Ising model on the square lattice, with J₁, J₂, J₃, J₄, J₆ and J₇

The infinite square lattice consists of the integer points (x, y), with metric R² = x² + y². Each site has a spin σ = ±1, and H = Σ J σᵢσⱼ, counting each pair once, with couplings labelled by symmetry class.

class | R² | example | pairs per site
1 | 1 | (0,0) to (1,0) | 2
2 | 2 | (0,0) to (1,1) | 2
3 | 4 | (0,0) to (2,0) | 2
4 | 5 | (0,0) to (2,1) | 4
6 | 9 | (0,0) to (3,0) | 2
7 | 10 | (0,0) to (3,1) | 4

Bound the ground-state energy per site, E₀, for (J₁, J₂, J₃, J₄, J₆, J₇) = (5, 3, −2, −1, 1, −1), (−3, −2, 1, −1, 1, 1), (−10, 2, 2, −2, 1, 2) and (4, 4, 4, 1, 2, −1).

With spatial averages C = ⟨σᵢσⱼ⟩, the energy per site is E = 2J₁C₁ + 2J₂C₂ + 2J₃C₃ + 4J₄C₄ + 2J₆C₆ + 4J₇C₇. An inequality that holds in every state of a small cluster can be averaged over all the cluster's symmetry images. That makes it a linear constraint on these moments in any configuration, periodic or not. Below, a, b, c, … are the values on a cluster's sites, in order, and brackets give the classes of their pairs. Each step adds a constraint that the last optimum violates, and minimizes E again. The steps were picked from a wider search, with the final certificate known.

For (5, 3, −2, −1, 1, −1), E = 10C₁ + 6C₂ − 4C₃ − 4C₄ + 2C₆ − 4C₇. Term by term, E ≥ −30 at the moments (C₁, C₂, C₃, C₄, C₆, C₇) = (−1, −1, 1, 1, −1, 1).
On the right triangle a (0,0), b (1,0), c (0,1) [ab, ac in class 1; bc in 2], ⟨(a+b+c)²⟩ = 3 + 4C₁ + 2C₂ ≥ 1, as the sum is odd, so L₁ = 1 + 2C₁ + C₂ ≥ 0. It was −2 at the last optimum; now linear programming gives E ≥ −20 at (0, −1, 1, 1, −1, 1).
On the right triangle a (0,0), b (2,0), c (0,1) [ac in 1; ab in 3; bc in 4], (a−b+c)² ≥ 1 gives L₂ = 1 + C₁ − C₃ − C₄ ≥ 0. It was −1; now E ≥ −16 at (0, −1, 1, 0, −1, 1).
On (1,0), (3,0), (0,1) [ac in 2; ab in 3; bc in 7], (a−b+c)² ≥ 1 gives L₃ = 1 + C₂ − C₃ − C₇ ≥ 0. It was −2; now E ≥ −14 at (−1/3, −1/3, −1/3, 1, −1, 1).
On (0,0), (1,0), (3,1) [ab in 1; bc in 4; ac in 7], (a+b−c)² ≥ 1 gives L₄ = 1 + C₁ − C₄ − C₇ ≥ 0. It was −4/3; now E ≥ −12 at (0, −1, 0, 1, −1, 0).
On (0,0), (2,1), (1,2) [bc in 2; ab, ac in 4], (b+c−a)² ≥ 1 gives L₅ = 1 + C₂ − 2C₄ ≥ 0. It was −2; now E ≥ −34/3 at (−1/3, −1/3, 1/3, 1/3, −1, 1/3).
The certificate is E + 34/3 = (10/3)L₁ + (5/3)L₂ + (7/3)L₃ + (5/3)L₄ + (1/3)L₅ + 2(1 + C₆), in which no term is negative. From above, a search of periodic cells suggests σ = −1 only where 3x + y ≡ 0, 1, 2 mod 6 (6-site cell). Per cell 8 of 12, 8 of 12, 4 of 12, 8 of 24, 12 of 12 and 8 of 24 pairs are antiparallel, which matches the optimum, so E₀ = −34/3.
Relative to the ordering energy (a uniformly random configuration’s energy minus this one’s), 34/3, the gap went 165%, 76%, 41%, 24%, 5.9%, 0, and dropping one constraint reopens it to 59% (L₁), 15% (L₂), 41% (L₃), 15% (L₄) or 5.9% (L₅). For general couplings the multipliers are (2J₁ + 2J₂ + J₃ + 2J₄ + 2J₇)/3 on L₁, (J₁ − 2J₂ − 4J₃ − 2J₄ + 4J₇)/3 on L₂, (2J₂ + 2J₄ − J₁ − 2J₃ − 4J₇)/3 on L₃, (J₁ − 2J₂ + 2J₃ − 2J₄ − 8J₇)/3 on L₄, (2J₂ + J₃ + 2J₇ − J₁ − 4J₄)/3 on L₅ and 2J₆ on (1 + C₆). Varying J₃ alone, the proof holds for −3 ≤ J₃ ≤ −3/4. Below −3 the structure is beaten by σ = −1 only where x + y ≡ 0 mod 2 (2-site √2×√2 cell), with moments (−1, 1, 1, −1, −1, 1).

For (−3, −2, 1, −1, 1, 1), E = −6C₁ − 4C₂ + 2C₃ − 4C₄ + 2C₆ + 4C₇. With L₁ to L₅, E ≥ −22 at (1, 1, −1, 1, −1, −1).
On the sites of L₄, (a−b+c)² ≥ 1 gives L₆ = 1 − C₁ − C₄ + C₇ ≥ 0. It was −2; now E ≥ −14 at (1, 1, −1, 1, −1, 1).
On (0,0), (2,0), (1,1) [ac, bc in 2; ab in 3], (a+b−c)² ≥ 1 gives L₇ = 1 − 2C₂ + C₃ ≥ 0. It was −2; now E ≥ −10 at (1, 1, 1, 1, −1, 1).
On (0,0), (3,0), (1,1) [ac in 2; bc in 4; ab in 6], (a+b−c)² ≥ 1 gives L₈ = 1 − C₂ − C₄ + C₆ ≥ 0. It was −2, but (1, 1, 1, −1, −1, −1) still reaches −10.
On (0,0), (1,0), (2,1) [ab in 1; bc in 2; ac in 4], (a−b+c)² ≥ 1 gives L₉ = 1 − C₁ − C₂ + C₄ ≥ 0. It was −2, but (1, 0, −1, 0, −1, 0) still reaches −10.
On (0,0), (1,0), (2,0) [ab, bc in 1; ac in 3], (a−b+c)² ≥ 1 gives L₁₀ = 1 − 2C₁ + C₃ ≥ 0. It was −2; now E ≥ −26/3 at (1/3, 1/3, −1/3, −1/3, −1, −1).
On (0,0), (3,1), (0,2) [ac in 3; ab, bc in 7], (a+b+c)² ≥ 1 gives L₁₁ = 1 + C₃ + 2C₇ ≥ 0. It was −4/3; now E ≥ −8 at (1/2, 1/2, 0, 0, −1/2, −1/2).
The certificate is E + 8 = 3L₆ + (1/2)L₇ + 2L₈ + L₉ + L₁₀ + (1/2)L₁₁. Take σ = −1 only where x − y ≡ 0, 1, 2, 3 mod 8 (8-site cell). Per cell 4 of 16, 4 of 16, 8 of 16, 16 of 32, 12 of 16 and 24 of 32 pairs are antiparallel, which matches the optimum, so E₀ = −8.
Relative to the ordering energy, 8, the gap went 175%, 75%, 25%, 25%, 25%, 8.3%, 0, and dropping one constraint reopens it to 75% (L₆), 8.3% (L₇), 25% (L₈), 25% (L₉), 25% (L₁₀) or 8.3% (L₁₁). As C₄ = −(1/2)L₆ − (1/4)L₇ + (1/2)L₉ + (1/4)L₁₁, any configuration within ε of E₀ has −(1/2)ε ≤ C₄ ≤ (1/2)ε.

For (−10, 2, 2, −2, 1, 2), E = −20C₁ + 4C₂ + 4C₃ − 8C₄ + 2C₆ + 8C₇. With L₁ to L₁₁, E ≥ −22 at (1, −1, 1, −1, −1, −1).
On the sites of L₁, (b+c−a)² ≥ 1 gives L₁₂ = 1 − 2C₁ + C₂ ≥ 0. It was −2; now E ≥ −50/3 at (1/3, −1/3, −1/3, 1/3, −1, −1/3).
On a (0,0), b (1,0), c (2,0), d (−1,1), e (0,1) [ab, ae, bc, de in 1; ad, be in 2; ac in 3; bd, ce in 4; cd in 7], ⟨(a−b+c+d−e)²⟩ = 5 − 8C₁ + 4C₂ + 2C₃ − 4C₄ + 2C₇ ≥ 1, so L₁₃ = 2 − 4C₁ + 2C₂ + C₃ − 2C₄ + C₇ ≥ 0. It was −4/3; now E ≥ −78/5 at (3/5, 1/5, 1/5, −1/5, −1, −3/5).
On (0,0), (1,0), (3,0) [ab in 1; bc in 3; ac in 6], (a−b+c)² ≥ 1 gives L₁₄ = 1 − C₁ − C₃ + C₆ ≥ 0. It was −4/5; now E ≥ −14 at (3/5, 1/5, 1/5, −1/5, −1/5, −3/5).
The certificate is E + 14 = 4L₆ + 3L₁₀ + L₁₁ + 2L₁₃ + 2L₁₄. Take σ = −1 only at (0,0), (1,0), (0,1), (1,1), (2,1), (3,1), (1,2), (1,3), with periods (2,2), (4,−4) (16-site cell). Per cell 8 of 32, 12 of 32, 16 of 32, 32 of 64, 24 of 32 and 48 of 64 pairs are antiparallel, and the moments are (1/2, 1/4, 0, 0, −1/2, −1/2), so E₀ = −14.
Relative to the ordering energy, 14, the gap went 57%, 19%, 11%, 0, and dropping one constraint reopens it to 24% (L₆), 6.1% (L₁₀), 9.5% (L₁₁), 19% (L₁₃) or 11% (L₁₄). The simpler choice of σ = −1 only where y ≡ 0, 1, 2 mod 6 (6-site cell) has moments (2/3, 1/3, 1/3, 0, 0, −1/3), so the certificate's nonzero term is L₁₁ = 2/3, and it lies 2/3 above the lower bound.

For (4, 4, 4, 1, 2, −1), E = 8C₁ + 8C₂ + 8C₃ + 4C₄ + 4C₆ − 4C₇. With L₁ to L₁₄, E ≥ −28 at (0, −1, −1, −1, −1, 1).
On the sites of L₇, (a+b+c)² ≥ 1 gives L₁₅ = 1 + 2C₂ + C₃ ≥ 0. It was −2; now E ≥ −24 at (−1/2, 0, −1, −1, −1, 1).
On the sites of L₁₄, (a+b+c)² ≥ 1 gives L₁₆ = 1 + C₁ + C₃ + C₆ ≥ 0. It was −3/2; now E ≥ −18 at (−1/2, 0, −1, −1, 1/2, 1).
On the sites of L₅, (a+b+c)² ≥ 1 gives L₁₇ = 1 + C₂ + 2C₄ ≥ 0. It was −1; now E ≥ −16 at (−1/2, 0, −1, −1/2, 1/2, 1).
On the sites of L₁₁, (a−b+c)² ≥ 1 gives L₁₈ = 1 + C₃ − 2C₇ ≥ 0. It was −2; now E ≥ −12 at (−1/2, 0, −1, −1/2, 1/2, 0).
On a (−1,0), b (0,0), c (1,0), d (2,0), e (0,1) [ab, bc, be, cd in 1; ae, ce in 2; ac, bd in 3; de in 4; ad in 6], ⟨(a+b+c+d+e)²⟩ = 5 + 8C₁ + 4C₂ + 4C₃ + 2C₄ + 2C₆ ≥ 1, so L₁₉ = 2 + 4C₁ + 2C₂ + 2C₃ + C₄ + C₆ ≥ 0. It was −2; now E ≥ −116/11 at (1/11, −5/11, −1/11, −3/11, −1, 5/11).
On (0,0), (3,0), (0,1) [ac in 1; ab in 6; bc in 7], (a+b−c)² ≥ 1 gives L₂₀ = 1 − C₁ + C₆ − C₇ ≥ 0. It was −6/11; now E ≥ −10 at (1/8, −1/4, −1/2, −3/8, −5/8, 1/4).
On a (0,−1), b (−1,0), c (1,0), d (2,0), e (0,1) [cd in 1; ab, ac, be, ce in 2; ae, bc in 3; ad, de in 4; bd in 6], ⟨(a+b+c+d+e)²⟩ = 5 + 2C₁ + 8C₂ + 4C₃ + 4C₄ + 2C₆ ≥ 1, so L₂₁ = 2 + C₁ + 4C₂ + 2C₃ + 2C₄ + C₆ ≥ 0. It was −5/4; now E ≥ −60/7 at (−1/7, −13/35, −1/7, 11/35, −5/7, 3/7).
On a (−1,−1), b (0,−1), c (−1,0), d (0,0), e (1,0), f (2,0), g (0,1), k (1,1), l (0,2) [ab, ac, bd, cd, de, dg, ef, ek, gk, gl in 1; ad, bc, be, cg, dk, eg, fk, kl in 2; bg, ce, df, dl in 3; ae, ag, bf, bk, ck, cl, el, fg in 4; ak, fl in a further class 5, with R² = 8; bl, cf in 6; af, al in 7], ⟨(b+c+d+e+f+g+k+l−a)²⟩ = 9 + 12C₁ + 12C₂ + 8C₃ + 8C₄ + 4C₆ − 4C₇ ≥ 1, so L₂₂ = 2 + 3C₁ + 3C₂ + 2C₃ + 2C₄ + C₆ − C₇ ≥ 0. It was −12/35; now E ≥ −8 at (−1/8, −1/4, −1/2, 3/8, −3/8, 1/4).
The certificate is E + 8 = L₁₅ + 2L₁₆ + L₁₈ + 2L₂₂. Take σ = −1 only where x − y ≡ 0, 1 mod 4 (4-site cell). Per cell 4 of 8, 4 of 8, 8 of 8, 8 of 16, 4 of 8 and 8 of 16 pairs are antiparallel, and the moments are (0, 0, −1, 0, 0, 0), so E₀ = −8.
Relative to the ordering energy, 8, the gap went 250%, 200%, 125%, 100%, 50%, 32%, 25%, 7.1%, 0, and dropping one constraint reopens it to 2.6% (L₁₅), 12% (L₁₆), 17% (L₁₈) or 7.1% (L₂₂). The simpler choice of σ = −1 only where x + y ≡ 0 mod 2 (2-site √2×√2 cell) has moments (−1, 1, 1, −1, −1, 1), so the certificate's nonzero term is L₁₅ = 4, and it lies 4 above the lower bound.

The searches whose results were kept took 0.9 s.